Choosing N-representability conditions beyond P, Q and G: two empty orbitals and four lone pairs of thioformaldehyde with its C–S bond stretched to 3.30 Å

Thioformaldehyde (CH₂S, SMILES C=S), with its C–S bond stretched from 1.61 to 3.30 Å. It lies in the yz plane. We keep 8 electrons in 6 localized RHF/cc-pVDZ orbitals, and freeze the other 16. Filled in the mean field: 1 = s(S), 2 = sp(C), 3 = px(S), 4 = py(S). Empty: 5 = px(C), 6 = pz(S).

H = Σ h_pq E_pq + ½ Σ (pq|rs)(E_pq E_rs − δ_qr E_ps), where E_pq = a_p†a_q + b_p†b_q, and a and b annihilate up and down electrons. Our bounds are for this finite model, defined by these rounded integrals, with h_pq = h_qp, (pq|rs) = (qp|rs) = (rs|pq) and all others zero. All energies are in millihartree.
h11 = −3446, h22 = −2177, h33 = −2864, h44 = −2865, h55 = −1822, h66 = −2879, h12 = −19, h16 = −71, h26 = −145, h35 = 27
(11|11) = 526, (11|22) = 192, (11|33) = 475, (11|44) = 476, (11|55) = 157, (11|66) = 470, (22|22) = 603, (22|33) = 186, (22|44) = 186, (22|55) = 521, (22|66) = 222, (33|33) = 471, (33|44) = 419, (33|55) = 154, (33|66) = 415, (44|44) = 472, (44|55) = 154, (44|66) = 415, (55|55) = 609, (55|66) = 181, (66|66) = 463
(12|12) = 2, (13|13) = 104, (14|14) = 104, (16|16) = 101, (23|23) = 1, (24|24) = 1, (25|25) = 62, (26|26) = 24, (34|34) = 26, (35|35) = 1, (36|36) = 26, (46|46) = 26, (56|56) = 2
(11|12) = −2, (11|16) = −2, (11|26) = 45, (11|35) = −10, (22|12) = 3, (22|16) = 36, (22|26) = −75, (22|35) = 8, (33|12) = −1, (33|16) = 1, (33|26) = 38, (33|35) = −9, (44|12) = −1, (44|16) = 1, (44|26) = 38, (44|35) = −8, (55|16) = 25, (55|26) = −70, (55|35) = 9, (66|12) = 1, (66|16) = 4, (66|26) = 40, (66|35) = −7
(12|16) = 15, (12|26) = 1, (13|15) = −3, (13|23) = −1, (13|25) = 4, (13|36) = 1, (14|24) = −1, (14|46) = 1, (15|25) = −1, (16|26) = −1, (16|35) = 1, (23|25) = 2, (23|36) = 4, (24|46) = 4, (25|36) = 1, (25|56) = −11, (26|35) = −2, (34|45) = −1, (36|56) = −1

How cheaply can we bound the energy E of the lowest singlet to within 0.1? The variational 2-RDM (two-electron reduced density matrix) lower bound, or bootstrap, is a semidefinite program. Its unknowns are the one- and two-body moments (expectation values), and it minimizes ⟨H⟩ under conditions that the true state meets. The moments that it finds, the minimizer, need not be those of any state. They can be taken real, and averaged over spin rotations and the changes of orbitals' signs that leave H unchanged. We start with the sum rules ⟨N⟩ = 8, ⟨E_pq N⟩ = 8⟨E_pq⟩ and ⟨S²⟩ = 0, and with ⟨O†O⟩ ≥ 0 for every O that removes two electrons (the P condition), adds two (Q) or moves one (G). At each step we try further conditions, going on to larger ones, up to a limit, if none gains much. We shortlist them by their results, and from that list keep the cheapest that meets the target, or else the cheapest that gains at least nine tenths as much as the best.

For orbital 1, say, α1 = a1†a1, β1 = b1†b1, α1′ = 1 − α1, n1 = E11, m1 = 2 − n1, q1 = n1 − 1, S1 is its spin, and s1 projects on single occupation. A configuration lists the number of electrons in each orbital. The upper bound comes from a trial state, here the lowest singlet eigenvector, at −13445.019. Its main configurations, with their weights rounded down, are 212111 86.9%, 222110 12.3%, 202112 0.61%, 122111 0.05%, 112112 0.02%. Numbers are computed in floating point unless they are called proved. Proved bounds are rounded outwards. Unproved energies and gains can be off by 1 in their last digit, as we round them so that they add up. Working uses the printed numbers, an expectation value given without working uses the unrounded moments, and a 0 may be a small number rounded.

Step 1. P, Q and G give −13447.231, which leaves a gap of 2.212. We show a few of the moments, rounded, in units of 10⁻⁴. We mostly pick ones that differ a lot from the trial state's, or that a test below depends on.
moment | meaning | trial state | minimizer
s2 | sp(C) singly occupied | 8698 | 8302
S2·S4 | spin correlation of sp(C) and py(S) | −4263 | −2077
S2·S5 | spin correlation of sp(C) and px(C) | 2173 | 2134
S2·S6 | spin correlation of sp(C) and pz(S) | −4433 | −6067
S5·S6 | spin correlation of px(C) and pz(S) | −4263 | −2238
E62 | an electron from sp(C) to pz(S) | 3129 | 3593
E64² | a pair from py(S) to pz(S) | 0 | −387
Against the trial state, the minimizer changes the terms of H that move no electrons by +16.61. Among the others, it saves most on moving an electron from sp(C) to pz(S) (−16.72).

Erdahl's T1 condition is ⟨O†O + OO†⟩ ≥ 0 for any sum O of products of three annihilators. The three-body terms cancel. T2 is like T1, but for products of a creator followed by two annihilators. The negative eigenvalues of the whole T1 matrix, over spin orbitals, add up to −5819 in those units, with most weight on products of the orbitals 256 (21%), 246 (20%), 245 (20%) and 456 (16%). Those of T2 add up to −35356, led by 6†26 (5%), 2†26 (5%), 4†25 (5%) and 4†45 (5%).

To find the numbered tests, we scan thousands of simple inequalities at the minimizer, and pick a few that it breaks, favouring short ones with a large estimated gain.

(1) The spin of px(C) can couple to sp(C) only while that holds one electron, and S2·S5 is −¾ in a singlet and ¼ in a triplet. So S2·S5 ≤ ¼ s2.
⟨¼ s2 − S2·S5⟩ = ¼(8302) − 2134 = −58.5, which is impossible. The trial state gives 1.3.

(2) W = 3 S2·S6 − 5 S2·S5 vanishes unless sp(C) has an unpaired electron. If only orbital 6 has one too, W ≥ −9/4, and if only 5 has, W ≥ −5/4. If both have, W is −½ in the quartet and −3 or 4 in the doublets. So W ≥ −3 s2.
⟨3 s2 + 3 S2·S6 − 5 S2·S5⟩ = 3(8302) + 3(−6067) − 5(2134) = −3965, which is impossible. The trial state gives 1931.

T2′ extends T2 by letting each of its two squares add its own single annihilators, on any of the same orbitals, to O. Braces limit O to some orbitals. Three sets in braces give the orbitals for each of O's three factors. Doublet or quartet limits O to that spin. We can ask that a few orbitals have a positive reduced density matrix, with only the electron numbers and spins that the other orbitals can complete. Its higher moments are new unknowns, shared with any other condition on those orbitals.
A condition's cost is its number of Lagrange multipliers: one for an equation or inequality, and r(r + 1)/2 for each spin block with r rows, which makes 2034 for P, Q and G. Its least eigenvalue is that of its matrix at the current minimizer, in the moments' units, with a row for each distinct product of operators. Its gain is the rise in the bound when we add it and solve again. A density matrix has a row for each allowed state. Higher moments are chosen to make the least eigenvalue as large as possible, even where kept conditions share them.
To search for good orbitals for a type of condition, we estimate the gains of many choices, solve with up to three of the most promising, and list the best. Other candidates may just take the orbitals of a numbered test. In all we solve with 14 conditions, and list 6.
condition | cost | least eigenvalue | gain
(1) for every choice of orbitals | 30 | – | 0.451
quartet T2 on {2,5,6} | 45 | −508 | 0.852
T2 on {2,6}†{5}{2,6} | 46 | −785 | 1.186
density matrix of {2,5,6} | 91 | −90 | 1.734
T2′ on {2,6}†{5}{2,6} | 115 | −1003 | 1.328
T1 on {2,3,5,6} | 220 | −617 | 1.862
We keep the density matrix of {2,5,6}, and the gap falls to 0.478.

Step 2.
moment | meaning | trial state | minimizer
m3 | holes in px(S) | 3 | 721
q4 | excess electrons in py(S) | 0 | 710
s4 | py(S) singly occupied | 10000 | 9267
E62 | an electron from sp(C) to pz(S) | 3129 | 3173
E64² | a pair from py(S) to pz(S) | 0 | −237

The negative eigenvalues of T1 add up to −878, led by 266 (21%), 226 (18%), 256 (12%) and 255 (11%). Those of T2 add up to −3588, led by 6†45 (9%), 4†26 (7%), 4†56 (5%) and 5†26 (4%).

(3) Let F be the part of H on py(S) and pz(S), with the mean field of electrons outside (2 in orbital 1, 1 in orbital 2, 2 in orbital 3, 1 in orbital 5), which makes h44 = −865.5, h66 = −846 and h46 = 0.
Diagonalizing it for each number of electrons and spin that can occur there, and rounding down to eighths, shows that F is at least: (0, 0) 0, (1, ½) −865.5, (2, 0) −1274.125, (2, 1) −1322.5, (3, ½) −1301, (4, 0) −880.
With X = n4 + n6 − 2 and T = S4 + S6, it follows that F ≥ L = −1274.5 − 219 X + 208 X² − 24 T². This is a subsystem constraint.
As plain numbers, the minimizer has ⟨F⟩ = −1264.85, ⟨X⟩ = −0.0461, ⟨X²⟩ = 0.1994 and ⟨T²⟩ = 1.7392, so ⟨F − L⟩ = −1264.85 + 1274.5 + 219(−0.0461) − 208(0.1994) + 24(1.7392) ≈ −0.18, which is impossible. The trial state gives 0.09. Mixing in 0.18/0.27 ≈ 67% of the trial state would repair it, so alone it can close at most that much of the gap.

We solve with 13 conditions, and list 7.
condition | cost | least eigenvalue | gain
(3) alone | 1 | – | 0.005
density matrix of {4,6} | 15 | −27 | 0.048
density matrix of {3,5,6} | 91 | −9.0 | 0.098
quartet T2 on {1,2,6}†{1,5,6}{2,5,6} | 171 | −0.50 | 0.006
T2 on {2,3}†{2,5,6}{2,5,6} | 192 | −36 | 0.024
T1 on {2,3,5,6} | 220 | −81 | 0.187
density matrices of all pairs | 225 | −27 | 0.063
We keep T1 on {2,3,5,6}, and the gap falls to 0.291.

Step 3.
moment | meaning | trial state | minimizer
m3 | holes in px(S) | 3 | 146
s4 | py(S) singly occupied | 10000 | 9857
S4·S6 | spin correlation of py(S) and pz(S) | 2174 | 2136
E62 | an electron from sp(C) to pz(S) | 3129 | 3166
E24E64 | electrons from py(S) to sp(C) and from py(S) to pz(S) | 0 | 142

The negative eigenvalues of T1 add up to −277, led by 226 (23%), 266 (22%), 256 (16%) and 446 (10%). Those of T2 add up to −1126, led by 4†26 (13%), 6†45 (9%), 4†56 (9%) and 4†25 (7%).

(4) This tests the amplitude for moving two electrons from py(S) to sp(C) and pz(S) with the T2 operators u = b4†a2a5 and v = b6†a4a5, writing (u,v) for ⟨u†v + vu†⟩.
(u,u) = ⟨α2β4′α5 + α2′β4α5′⟩ = ⟨β4 − α2β4 + α2α5 − β4α5⟩ = 5069 − 4236 + 3513 − 4312 = 34
(v,v) = ⟨α4α5β6′ + α4′α5′β6⟩ = ⟨β6 + α4α5 − α4β6 − α5β6⟩ = 4417 + 740 − 1524 − 3603 = 30
(u,v) = ⟨−a2†b6†b4a4⟩ = −71
For O = u + v, (O,O) = 34 + 30 + 2(−71) = −78, which is impossible. The trial state gives 1.2.

We solve with 24 conditions, and list 12. From a long list like this one we also drop some at random, but never the best of all.
condition | cost | least eigenvalue | gain
(4) alone | 1 | – | 0.014
T2 on {4,6}†{5}{2,4} | 46 | −39 | 0.014
density matrix of {3,5,6} | 91 | −0.10 | 0.006
density matrix of {2,4,6} | 91 | −8.8 | 0.048
T2 on {2,4,6}†{5}{2,4} | 99 | −43 | 0.016
T1 on {1,2,4,6} | 220 | −46 | 0.021
T2′ on {4,6}†{2,4}{4,6} | 231 | −62 | 0.015
quartet T2 on {2,4,5,6} | 300 | −47 | 0.017
density matrices of {1,2,6}, {1,5,6}, {2,4,6} and {3,4,6} | 364 | −8.8 | 0.111
density matrix of {1,2,4,6} | 507 | −4.3 | 0.136
T1 on {1,2,3,5,6} | 875 | −4.6 | 0.060
quartet T2 on {1,2,4,5,6} | 1275 | −47 | 0.027
The last addition has cut the gain of the density matrix of {3,5,6} from 0.098 to 0.006. We keep the density matrix of {1,2,4,6}, and the gap falls to 0.155.

Step 4. The unit is now 10⁻⁵.
moment | meaning | trial state | minimizer
m3 | holes in px(S) | 26 | 573
s4 | py(S) singly occupied | 100000 | 99575
S3·S5 | spin correlation of px(S) and px(C) | 0 | −281
E62 | an electron from sp(C) to pz(S) | 31295 | 31442
E63² | a pair from px(S) to pz(S) | −498 | −1934
Against the trial state, the minimizer changes the terms of H that move no electrons by +0.440. Among the others, it saves most on moving a pair from px(S) to pz(S) (−0.373), then an electron from sp(C) to pz(S) (−0.244).

The negative eigenvalues of T1 add up to −192, led by 256 (25%), 226 (23%), 225 (12%) and 566 (12%). Those of T2 add up to −942, led by 3†22 (13%), 3†35 (7%), 2†23 (5%) and 2†26 (5%).

We solve with 8 conditions, and list 5.
condition | cost | least eigenvalue | gain
T1 on {1,2,3,4} | 220 | 195 | 0.000
density matrices of {1,2,6}, {1,5,6}, {2,4,6} and {3,4,6} | 364 | −3.1 | 0.031
quartet T2 on {1,2,6}†{1,3,5,6}{2,3,5,6} | 465 | −3.5 | 0.001
density matrix of {2,3,5,6} | 507 | −4.4 | 0.112
T2 on {1,2,3,5,6}†{2,5,6}{2,5,6} | 1155 | −23 | 0.004
We keep the density matrix of {2,3,5,6}, and the gap falls to 0.043.

These four additions cost 1325, and meet the target. Leaving out each addition in turn would lose 0.000, 0.000, 0.164 and 0.112. So T1 on {2,3,5,6}, the costliest that the target can spare, could now be dropped, which would save 220 and leave a gap of 0.043. For comparison, P, Q and G would leave 0.193 with all of T1 at a cost of 2695, or 0.008 with all of T2′ at a cost of 30201.

For the conditions that we kept, the Lagrange multipliers write H as a constant plus terms with nonnegative expectation values (a sum-of-squares certificate, too long to print). Rounding them and the trial state, checking in exact arithmetic and rounding the result outwards proves −13445.062 ≤ E ≤ −13445.018.
Evaluating the certificate in the trial state shows where the remaining gap is, rounded so as to add up: 0.003 in Q, 0.022 in G, 0.001 in the density matrix of {1,2,4,6} and 0.017 in the density matrix of {2,3,5,6}. The other conditions have under 0.001 each.